Raising a lower bound a few operators at a time: one C=N bond and one lone pair of adenine with its C8–H15 bond stretched to 1.25 Å

Adenine (C₅H₅N₅, SMILES Nc1ncnc2[nH]cnc12, with its heavy atoms numbered from the left), with its C8–H15 bond stretched from 1.07 to 1.25 Å. Bond lengths in Å: C8–N9 1.30. We keep 6 electrons in 5 localized RHF/6-31G orbitals, and freeze the other 64. Filled in the mean field: 1 = σ(C8–N9), 2 = sp(N9), 3 = π(C8–N9). Empty: 4 = π*(C8–N9), 5 = σ*(C8–N9).

Let a_p and b_p remove an up and a down electron from orbital p, and E_pq = a_p†a_q + b_p†b_q. Then H = Σ h_pq E_pq + ½ Σ (pq|rs) (E_pq E_rs − δ_qr E_ps) is defined by these rounded integrals, with h_pq = h_qp and (pq|rs) = (qp|rs) = (rs|pq). Any others are set to zero. That can drop small repulsion integrals. With that and the rounding, this H is only a model of the active space. Energies are in millihartree.
h11 = −3888, h22 = −3214, h33 = −2882, h44 = −2421, h55 = −2504, h12 = −145, h15 = 366, h25 = 88, h34 = 392
(11|11) = 810, (11|22) = 518, (11|33) = 545, (11|44) = 524, (11|55) = 723, (22|22) = 750, (22|33) = 475, (22|44) = 442, (22|55) = 520, (33|33) = 482, (33|44) = 466, (33|55) = 524, (44|44) = 487, (44|55) = 527, (55|55) = 701
(12|12) = 30, (13|13) = 62, (14|14) = 24, (15|15) = 166, (23|23) = 39, (24|24) = 35, (25|25) = 35, (34|34) = 135, (35|35) = 28, (45|45) = 38
(11|12) = −2, (11|15) = −45, (11|25) = −48, (11|34) = −36, (22|12) = 36, (22|15) = −131, (22|25) = 10, (22|34) = −153, (33|12) = 6, (33|15) = −40, (33|25) = −19, (33|34) = −50, (44|15) = −7, (44|25) = −21, (44|34) = −9, (55|12) = −3, (55|15) = −36, (55|25) = −36, (55|34) = −29
(12|15) = −24, (12|25) = −18, (12|34) = −18, (13|14) = −3, (13|23) = 20, (13|24) = −25, (13|35) = −3, (13|45) = 44, (14|23) = −13, (14|24) = 8, (14|35) = 25, (15|25) = −13, (15|34) = 115, (23|24) = −35, (23|35) = −11, (23|45) = 10, (24|35) = 6, (24|45) = −16, (25|34) = −16

E₀ is the lowest energy of this finite-basis H for N↑ = 3 up and N↓ = 3 down electrons. Write u_p = a_p†a_p and d_p = b_p†b_p for the occupations. ⟨H⟩ is linear in the moments, the expectation values of normal-ordered products, which make up the reduced density matrices (RDMs). As H is real, we can take the state to be real, so that a product and its adjoint have the same moment. We also average every state over exchanging up and down, so that ⟨d1⟩ = ⟨u1⟩ and so on. Minimizing ⟨H⟩ over all values of the moments that meet a chosen set of necessary conditions is a semidefinite program, and gives a lower bound (the variational 2-RDM method, or bootstrap).

The N-representability conditions that we impose are:
- Sum rules: ⟨(N↑ − 3)X⟩ = ⟨(N↓ − 3)X⟩ = 0, where X is 1, a_p†a_q or b_p†b_q.
- Box bounds: a product of occupations has a moment between 0 and 1, and any other moment is within ±0.5.
- ⟨A†A⟩ ≥ 0 for each single operator A that is a product of one or two creators or annihilators.
- The square O†O has ⟨O†O⟩ ≥ 0 for every real combination O of the operators in a chosen basis, so that their moment matrix ⟨A†B⟩ is positive semidefinite. It has a block for each way of changing N↑ and N↓, up to exchanging them: a†a (with b†b and 1), a†b, aa, ba, a†a†, a†b†, a and a†. Complete blocks give the P (pair), Q (hole pair) and G (particle–hole) conditions.

This H is small enough to diagonalize, so we do that first. To make a trial state, we take the main kets of the exact lowest state, and optimize and round their amplitudes. This trial state, which we don't normalize, gives an upper bound. In its kets, pq creates the singlet pair a_p†b_q† + a_q†b_p†, and pp creates a_p†b_p†.
ψ = 200|11 22 33⟩ − 29|11 22 44⟩ − 11|22 33 55⟩ − 6|15 22 34⟩ − 5|11 33 44⟩ + 4|13 22 45⟩ − 3|11 22 55⟩ + 3|11 25 34⟩ − 3|11 33 55⟩ + 3|22 44 55⟩ − 2|12 33 55⟩ − 2|22 33 44⟩
Its energy is U ≈ −12087.037, and its correlation energy, counted from its first ket, is 51. The orbitals hold 1.99, 2.00, 1.95, 0.05 and 0.02 electrons, each rounded separately. By the gap we mean U minus the lower bound, and by a gain or loss a rise or fall of the lower bound. We also solve with complete blocks beforehand, and use that bound and E₀ to judge our progress and decide when to stop.

We start with these operators in the basis:
Complete blocks: a†a, a†b
The bound is then −12095.24.

At each step we look for single operators or small groups that would rule out the current minimizer, and shortlist them, mainly by cheap estimates that use ψ. We try each candidate by solving again, and keep the one that raises the bound most per operator. Those that we show or work through are picked afterwards: the winner, and a sample that favours large gains and violations. Choices are made before rounding, and ties or very near ties are broken arbitrarily. Gains, losses and computed bounds follow from the rounded gaps, so a very small gain or loss shows as zero. Moments, matrix entries, weights and other diagnostics are each rounded from unrounded values, so they can disagree in the last digits, or show as zero when small. Numbers are computed in floating point unless they are called proved. Proved bounds are rounded outwards, and the windows between them come from the printed numbers, as do percentages. By the minimizer we mean the optimal moments, taken near their analytic centre if they aren't unique.

The dual solution is a certificate: it writes ⟨H⟩ as the bound plus nonnegative terms, such as weighted squares. A term's slack is its value in ψ, so the slacks add up to the gap and show where the bound, or ψ, falls short. In a tight certificate, an operator's square can therefore have a large weight only if the operator nearly annihilates ψ. A certificate's split into squares isn't unique, so squares that we quote in different places can come from different splits. In tables, O combines the new operators, and perhaps some already in the basis, so that its square has a negative average at the minimizer.

Step 1. The gap is 8.20. We try 12 candidates, and show 8.
Slack in each block or other part of the certificate, leaving out any that rounds to zero: single operators 0.4, a†a 5.3, a†b 2.5.
Terms with most slack, taking at most one from each block: the square of a1†a5 + b1†b5 + 0.59 a3†a4 − 0.73 + … with weight 417 has 1.0; the square of a2†b4 − 0.48 a2†b3 − 0.32 a4†b5 + 0.32 a1†b4 + … with weight 236 has 0.9; the square of a1†a5† with weight 677 has 0.33.
add | O | ⟨O†O⟩ | in ψ | gain
b1a1, b2a2, b5a5 | b5a5 + 0.1 b1a1 + 0.06 b2a2 | −0.0022 | 0.0045 | 0.23
b2a2, b3a3, b4a4, b5a5 | b4a4 + 0.8 b5a5 + 0.2 b3a3 + 0.1 b2a2 | −0.011 | 0.0092 | 0.47
a1†a5†, a3†a4† | a1†a5† + a3†a4† | −0.0027 | 0.00012 | 0.36
a1†b1†, a2†b2†, a5†b5† | a2†b2† + 0.8 a1†b1† + 0.1 a5†b5† | −0.013 | 0.0027 | 1.23
a1†b1†, a5†b5† | a1†b1† + 0.08 a5†b5† | −0.0016 | 0.00072 | 0.10
a2†b2†, a3†b3†, a4†b4† | a2†b2† + 0.9 a3†b3† + 0.2 a4†b4† | −0.027 | 0.0027 | 1.85
a2†b2†, a3†b3†, a4†b4†, a5†b5† | a2†b2† + 0.8 a3†b3† + 0.2 a4†b4† + 0.1 a5†b5† | −0.033 | 0.0089 | 2.81
a3†b3†, a4†b4† | a3†b3† + 0.16 a4†b4† | −0.0017 | 0.00049 | 0.04
We keep a2†b2†, a3†b3†, a4†b4† and a5†b5†.

Step 2. The gap is 5.39. We try 14 candidates.
Slack by part: single operators 0.3, a†a 3.5, a†b 1.2, a†b† 0.4.
Terms with most slack: the square of a1†a5 + b1†b5 + 0.61 a3†a4 + 0.61 b3†b4 + … with weight 401 has 0.9; the square of a4†b5 − 0.93 a2†b3 − 0.88 a2†b4 − 0.66 a1†b4 + … with weight 93 has 0.39.
As a check, we then solve for each operator not yet in block a†b†, with these gains: a1†b1† → 1.24; a1†b2† → 0.12; a1†b3† → 0.00; a1†b4† → 0.00; a1†b5† → 0.06; a2†b1† → 0.12; a2†b3† → 0.00; a2†b4† → 0.00; a2†b5† → 0.02; a3†b1† → 0.00; a3†b2† → 0.00; a3†b4† → 0.26; a3†b5† → 0.00; a4†b1† → 0.00; a4†b2† → 0.00; a4†b3† → 0.26; a4†b5† → 0.00; a5†b1† → 0.06; a5†b2† → 0.02; a5†b3† → 0.00; a5†b4† → 0.00.
The best of these is also the best of our candidates. We keep a1†b1†, which puts a pair into σ(C8–N9). To see why a1†b1† and a5†b5† go together, note that a1†b1†|22 33 55⟩ = a5†b5†|11 22 33⟩. These kets have amplitudes −11 and 200 in ψ, so they cancel in a1†b1† + 0.055 a5†b5†. Its square averages to 0.00015 in ψ, against 0.0032 for a1†b1† alone. The new certificate has a1†b1† in the square of a2†b2† + 0.91 a1†b1† + 0.4 a3†b3† + 0.11 a4†b4† + 0.11 a5†b5†, with weight 157, and its cross terms with a1†b1† supply 31 of the coefficient 48 of ⟨a1†b1†b4a4⟩ in ⟨H⟩.

Step 3. The gap is 4.15. We try 14 candidates, and show 6.
The minimizer has ⟨a2†b2†b4a3⟩ = 0.004 (0.000 in ψ; coefficient −140 in ⟨H⟩, counting every term with this moment) and ⟨u4⟩ = 0.029 (0.025 in ψ). For A = a2†b2†, B = a4†b3†, C = a1†b2† and D = a2†b1†,
⟨A†A⟩ = 1 − 2⟨u2⟩ + ⟨u2d2⟩ = 0.0021
⟨A†B⟩ = ⟨a2†b2†b4a3⟩ = 0.0045, ⟨B†B⟩ = 1 − ⟨u3⟩ − ⟨u4⟩ + ⟨u3d4⟩ = 0.0036
⟨A†C⟩ = −⟨a1†a2⟩ + ⟨d2a1†a2⟩ = −0.0004, ⟨B†C⟩ = ⟨a1†b2†b3a4⟩ = 0.0014, ⟨C†C⟩ = 1 − ⟨u1⟩ − ⟨u2⟩ + ⟨u1d2⟩ = 0.001
⟨A†D⟩ = −⟨a1†a2⟩ + ⟨d2a1†a2⟩ = −0.0004, ⟨B†D⟩ = ⟨a1†b2†b4a3⟩ = 0.0013, ⟨C†D⟩ = ⟨a1†b2†b1a2⟩ = 0.0000, ⟨D†D⟩ = 1 − ⟨u1⟩ − ⟨u2⟩ + ⟨u1d2⟩ = 0.001
So O = A − 0.9B + 0.5C + 0.5D has ⟨O†O⟩ = −0.0058, against 0.0038 in ψ.
Adding a1†b2†, a2†b1† and a4†b3† gains 0.40, and separately they gain 0.18, 0.18 and 0.24.
Other candidates:
add | O | ⟨O†O⟩ | in ψ | gain
a1†a4†, a2†a3†, a2†a4† | a2†a4† + 0.3 a1†a4† − 0.3 a2†a3† | −0.00073 | 0.00020 | 0.08
a1†a5†, a3†a4† | a1†a5† + 0.8 a3†a4† | −0.0010 | 0.00010 | 0.11
a1†b2†, a2†b1†, a3†b4† | a3†b3† + 0.9 a2†b1† + 0.8 a1†b2† − 0.4 a3†b4† + 0.2 a4†b4† | −0.0091 | 0.0036 | 0.40
a3†b4† | a2†b2† − 0.8 a3†b4† | −0.0027 | 0.0033 | 0.24
a4†b3† | a2†b2† − 0.8 a4†b3† | −0.0027 | 0.0033 | 0.24
We keep a3†b4†, which puts a pair into π(C8–N9) and π*(C8–N9). Since a3†b4† puts an electron into the nearly full π(C8–N9), it nearly annihilates ψ, and its square averages to only 0.0039 there. The new certificate has a3†b4† in the square of a2†b2† + 0.47 a3†b3† + 0.32 a1†b1† − 0.21 a3†b4† + …, with weight 220, and its cross terms with a3†b4† supply −91 of the coefficient −140 of ⟨a2†b2†b4a3⟩ in ⟨H⟩.

Step 4. The gap is 3.91. We try 14 candidates, and show 6.
Terms with most slack: the square of a1†a5 + b1†b5 + 0.67 a3†a4 + 0.67 b3†b4 + … with weight 359 has 0.8; the square of a2†b2† + 0.65 a1†b1† + 0.43 a3†b3† − 0.16 a3†b4† + … with weight 257 has 0.31; the square of a1†b1 + 0.7 a3†b3 + 0.62 a2†b1 + 0.52 a5†b5 + … with weight 167 has 0.21.
The minimizer has ⟨a1†b2†b4a4⟩ = −0.010 (0.000 in ψ; coefficient 32 in ⟨H⟩) and ⟨a3†b3†b4a4⟩ = −0.147 (−0.141 in ψ; coefficient 270 in ⟨H⟩). For A = a2†b1†, B = a3†b3† and C = a4†b4†,
⟨A†A⟩ = 1 − ⟨u1⟩ − ⟨u2⟩ + ⟨u1d2⟩ = 0.0005
⟨A†B⟩ = ⟨a1†b2†b3a3⟩ = −0.0006, ⟨B†B⟩ = 1 − 2⟨u3⟩ + ⟨u3d3⟩ = 0.0241
⟨A†C⟩ = ⟨a1†b2†b4a4⟩ = −0.010, ⟨B†C⟩ = ⟨a3†b3†b4a4⟩ = −0.147, ⟨C†C⟩ = 1 − 2⟨u4⟩ + ⟨u4d4⟩ = 0.97
So O = A + 0.7B + 0.1C has ⟨O†O⟩ = −0.0014, against 0.00003 in ψ.
Adding a2†b1† gains 0.12.
Other candidates:
add | O | ⟨O†O⟩ | in ψ | gain
b1a1, b3a3, b5a5 | b5a5 + 0.07 b1a1 + 0.04 b3a3 | −0.0010 | 0.0013 | 0.06
a1†a5†, a3†a4† | a1†a5† + 0.8 a3†a4† | −0.00081 | 0.00010 | 0.08
a1†b2† | a1†b2† + 0.7 a3†b3† + 0.1 a4†b4† | −0.0016 | 0.00003 | 0.13
a1†b5† | a2†b2† + 0.7 a3†b3† − 0.6 a3†b4† − 0.5 a1†b5† + 0.13 a4†b4† + 0.05 a5†b5† | −0.00070 | 0.0022 | 0.03
a5†b1† | a2†b2† + 0.6 a3†b3† − 0.4 a3†b4† − 0.2 a5†b1† + 0.12 a4†b4† + 0.05 a5†b5† | −0.00016 | 0.0015 | 0.01
We keep a1†b2†, which puts a pair into σ(C8–N9) and sp(N9). Since a1†b2† puts an electron into the nearly full sp(N9), it nearly annihilates ψ, and its square averages to only 0.0001 there. The new certificate has a1†b2† in the square of a2†b2† + 0.49 a1†b2† + 0.29 a3†b3† + 0.08 a4†b4† + …, with weight 216, and its cross terms with a1†b2† supply 16 of the coefficient 32 of ⟨a1†b2†b4a4⟩ in ⟨H⟩.

Step 5. The gap is 3.78. We try 27 candidates, and show 4.
Slack by part: single operators 0.03, a†a 2.86, a†b 0.53, a†b† 0.36.
Gains from some candidates: a1†a5† and a3†a4† → 0.13; a1†b5† → 0.04; a1†b5† and a2†b1† → 0.07; a2†b3†, a2†b4† and a3†b2† → 0.01.
A larger group can help where its members can't. So when progress is slow, we may also add many of a block's operators at once, and repeatedly drop those that the certificate needs least. Of the groups along the way that are small enough for one step (never over 14) and keep over 15% of the gain that the pruning starts with, we take the one that gains most per operator. Blocks that are hardly violated or lack fewer than four operators are left out. A dash means that the operators added gain too little to be worth pruning, or that pruning left no such group.
block | lowest eigenvalue if complete | missing operators | gain from all | group left by pruning | its gain | per operator
ba | −0.0049 | 25 | 0.43 | b1a1, b2a2, b3a3, b4a4, b5a5 | 0.38 | 0.076
a†a† | −0.00068 | 10 | 0.17 | a1†a5†, a3†a4† | 0.13 | 0.065
a†b† | −0.0010 | 18 | 0.20 | a1†b5†, a5†b1† | 0.08 | 0.040
We keep b1a1, b2a2, b3a3, b4a4 and b5a5.

Step 6. The gap is 3.40. We try 18 candidates, and show 8.
(a) The minimizer has ⟨u4⟩ = 0.0282 (0.0254 in ψ) and ⟨u5⟩ = 0.0093 (0.0079 in ψ). For A = a1†a5† and B = a3†a4†,
⟨A†A⟩ = 1 − ⟨u1⟩ − ⟨u5⟩ + ⟨u1u5⟩ = 0
⟨A†B⟩ = ⟨a1†a5†a4a3⟩ = −0.0011, ⟨B†B⟩ = 1 − ⟨u3⟩ − ⟨u4⟩ + ⟨u3u4⟩ = 0.0002
So O = A + 0.9B has ⟨O†O⟩ = −0.0018, against 0.00010 in ψ.
Adding a1†a5† and a3†a4† gains 0.22.
(b) The minimizer has ⟨a1†b5†b4a3⟩ = −0.0028 (−0.0012 in ψ; coefficient 176 in ⟨H⟩) and ⟨u4⟩ = 0.0282 (0.0254 in ψ). For A = a1†b2†, B = a4†b3†, C = a5†b1† and D = a2†b2†,
⟨A†A⟩ = 1 − ⟨u1⟩ − ⟨u2⟩ + ⟨u1d2⟩ = 0.00048
⟨A†B⟩ = ⟨a1†b2†b3a4⟩ = 0.00088, ⟨B†B⟩ = 1 − ⟨u3⟩ − ⟨u4⟩ + ⟨u3d4⟩ = 0.0034
⟨A†C⟩ = ⟨a1†b2†b1a5⟩ = 0.00008, ⟨B†C⟩ = ⟨a1†b5†b4a3⟩ = −0.00280, ⟨C†C⟩ = 1 − ⟨u1⟩ − ⟨u5⟩ + ⟨u1d5⟩ = 0.0030
⟨A†D⟩ = −⟨a1†a2⟩ + ⟨d2a1†a2⟩ = −0.00024, ⟨B†D⟩ = ⟨a2†b2†b4a3⟩ = 0.0006, ⟨C†D⟩ = ⟨a1†b5†b2a2⟩ = 0.0004, ⟨D†D⟩ = 1 − 2⟨u2⟩ + ⟨u2d2⟩ = 0.0016
So O = A − 0.9B − 0.8C + 0.5D has ⟨O†O⟩ = −0.0013, against 0.0038 in ψ.
Adding a4†b3† and a5†b1† gains 0.04, and separately they gain 0.00 and 0.02.
Gains from other candidates: a5a1, a5a2 and a4a3 → 0.02; b1a2 → 0.01; a1†b5† → 0.03; a1†b5†, a2†b1† and a5†b1† → 0.15; a1†b5†, a4†b3† and a5†b1† → 0.19; a2†b1† → 0.02.
We keep a1†a5† and a3†a4†. The new certificate has a3†a4† in the square of a1†a5† + 0.54 a3†a4†, with weight 342.

Step 7. The gap is 3.18. We try 20 candidates, and show 10.
(a) The minimizer has ⟨u4⟩ = 0.0284 (0.0254 in ψ) and ⟨a1†b5†b4a3⟩ = −0.0027 (−0.0012 in ψ; coefficient 176 in ⟨H⟩). For A = a4†b3†, B = a3†b4† and C = a5†b1†,
⟨A†A⟩ = 1 − ⟨u3⟩ − ⟨u4⟩ + ⟨u3d4⟩ = 0.0031
⟨A†B⟩ = ⟨a3†b4†b3a4⟩ = 0.0031, ⟨B†B⟩ = 1 − ⟨u3⟩ − ⟨u4⟩ + ⟨u3d4⟩ = 0.0031
⟨A†C⟩ = ⟨a1†b5†b4a3⟩ = −0.0027, ⟨B†C⟩ = ⟨a1†b5†b3a4⟩ = −0.0006, ⟨C†C⟩ = 1 − ⟨u1⟩ − ⟨u5⟩ + ⟨u1d5⟩ = 0.0030
So O = A − 0.7B + 0.6C has ⟨O†O⟩ = −0.0014, against 0.0016 in ψ.
Adding a4†b3† and a5†b1† gains 0.11, and separately they gain 0.02 and 0.02.
(b) The minimizer has ⟨a1†b5†b4a3⟩ = −0.0027 (−0.0012 in ψ; coefficient 176 in ⟨H⟩) and ⟨u4⟩ = 0.0284 (0.0254 in ψ). For A = a1†b5†, B = a5†b1†, C = a3†b4† and D = a4†b3†,
⟨A†A⟩ = 1 − ⟨u1⟩ − ⟨u5⟩ + ⟨u1d5⟩ = 0.0030
⟨A†B⟩ = ⟨a1†b5†b1a5⟩ = 0.0033, ⟨B†B⟩ = 1 − ⟨u1⟩ − ⟨u5⟩ + ⟨u1d5⟩ = 0.0030
⟨A†C⟩ = ⟨a1†b5†b4a3⟩ = −0.0027, ⟨B†C⟩ = ⟨a1†b5†b3a4⟩ = −0.0006, ⟨C†C⟩ = 1 − ⟨u3⟩ − ⟨u4⟩ + ⟨u3d4⟩ = 0.0031
⟨A†D⟩ = ⟨a1†b5†b3a4⟩ = −0.0006, ⟨B†D⟩ = ⟨a1†b5†b4a3⟩ = −0.0027, ⟨C†D⟩ = ⟨a3†b4†b3a4⟩ = 0.0031, ⟨D†D⟩ = 1 − ⟨u3⟩ − ⟨u4⟩ + ⟨u3d4⟩ = 0.0031
So O = A − B + 0.9C − 0.9D has ⟨O†O⟩ = −0.0082, against 0.00021 in ψ.
Adding a1†b5†, a4†b3† and a5†b1† gains 0.47, and separately they gain 0.04, 0.02 and 0.02.
Gains from other candidates: b4a3 → 0.01; b3a4 → 0.01; a2†a3† and a4†a5† → 0.01; a1†b5† → 0.04; a1†b5†, a2†b1† and a5†b1† → 0.34; a1†b5† and a5†b1† → 0.26; a2†b5† → 0.02; a5†b1† → 0.02.
We keep a1†b5†, a4†b3† and a5†b1†. The new certificate has a4†b3† in the square of a5†b1† − 0.96 a1†b5† − 0.54 a2†b2† + 0.52 a4†b3† + …, with weight 143, and its cross terms with a4†b3† supply 148 of the coefficient 176 of ⟨a1†b5†b4a3⟩ in ⟨H⟩.

With 17 operators added, the bound is −12089.744 and the gap is 2.707. We stop here, because little is left to gain in this way.

Gains from completing one block: aa → 0.000; ba → 0.030; a†a† → 0.096; a†b† → 0.233.
Completing every block, which gives all of P, Q and G, would leave a gap of 2.373. Adding the T1 and T2 conditions as well, ⟨O†O + OO†⟩ ≥ 0 for every cubic O, would leave 0.664.

To see which of the first 6 choices still matter, we take each out of the final basis in turn:
operators | gain when added | loss if removed now
a2†b2†, a3†b3†, a4†b4†, a5†b5† | 2.81 | 3.45
a1†b1† | 1.24 | 1.25
a3†b4† | 0.24 | 0.178
a1†b2† | 0.13 | 0.107
b1a1, b2a2, b3a3, b4a4, b5a5 | 0.38 | 0.80
a1†a5†, a3†a4† | 0.22 | 0.50

Call an orbital full if it holds over 1.5 electrons in ψ, empty if under 0.5, and otherwise half-full. This is what the bound loses when a whole class of operators is taken out of the basis, leaving aside the constant and any linear operators:
takes electrons from | puts them into | operators | loss
full | full | 27 | 1544
empty | full | 18 | 743
full | empty | 18 | 539
empty | empty | 12 | 148.4
full, full | – | 3 | 0.80
empty, empty | – | 2 | 0.80
– | empty, full | 6 | 0.90
– | full, full | 4 | 3.45
– | empty, empty | 2 | 3.16

A cheaper search takes the candidate with the highest score per operator at each step, without trying the others. Let −v be the lowest eigenvalue that the candidate's block would have at the minimizer, and s the average in ψ of that eigenvector's square. From the same start, each score picks up to 14 operators, and stops sooner if it finds no candidate that fits. These are its picks, and the gap after each:
By the violation v: a2†b2†, a3†b3†, a4†b4† and a5†b5† → 5.39; a1†b1† → 4.15; a3†b4† → 3.91; a1†b2† → 3.78; b1a1, b3a3, b4a4 and b5a5 → 3.59; b2a2 → 3.40; a1†b5† → 3.37; a5†b1† → 3.29.
By the relative violation v/(v + s): a1†a5† and a3†a4† → 7.84; a1†b1† and a5†b5† → 7.65; a2†b2† → 6.74; a4†b4† → 5.61; a3†b3† → 4.04; a1†b2† → 3.86; a2†b1† → 3.84; a3†b4† → 3.63; a1†a2† → 3.62; a4†b3† → 3.62; a1†b5† and a5†b1† → 3.47.
By their product v²/(v + s): a2†b2†, a3†b3† and a4†b4† → 6.35; a1†b1† and a5†b5† → 4.15; a1†b2† → 3.97; a3†b4† → 3.78; b1a1, b3a3, b4a4 and b5a5 → 3.59; b2a2 → 3.40; a1†a5† and a3†a4† → 3.18.
The search above, which also added many operators at once and pruned them, left 3.18 after 14 operators.

The sum-of-squares certificate for the conditions that we chose, rounded to rational numbers and verified in exact arithmetic, proves E₀ ≥ −12089.745. These are some of its main squares:
weight | operator | slack
688 | a1†a5 + 0.65 b1†b5 + 0.29 a3†a4 + 0.16 d4 + … | 0.43
396 | b1†b5 + 0.32 b3†b4 + 0.24 u4 + 0.21 u3 + … | 0.13
325 | a1†b5 + 0.47 a3†b4 − 0.37 a5†b5 − 0.3 a1†b1 + … | 0.10
271 | d5 + 0.97 d1 + 0.53 d4 − 1.05 + … | 0.16
265 | u5 + 0.97 u1 + 0.49 u4 − 1.24 + … | 0.18
137 | a3†a4 + b3†b4 + 0.16 u4 − 0.16 + … | 0.33
Note that d1|11 22 33⟩ = |11 22 33⟩. So this ket of ψ is annihilated by d1 − 1. Its square averages to 0.007 in ψ, against 1.0 for d1 alone.

With the trial state, we have proved −12089.745 ≤ E₀ ≤ −12087.036, a window of 2.709, or 5.3% of ψ's correlation energy. Our earlier diagonalization gave E₀ ≈ −12087.678, so the lower bound is off by 2.067 and the upper by 0.642.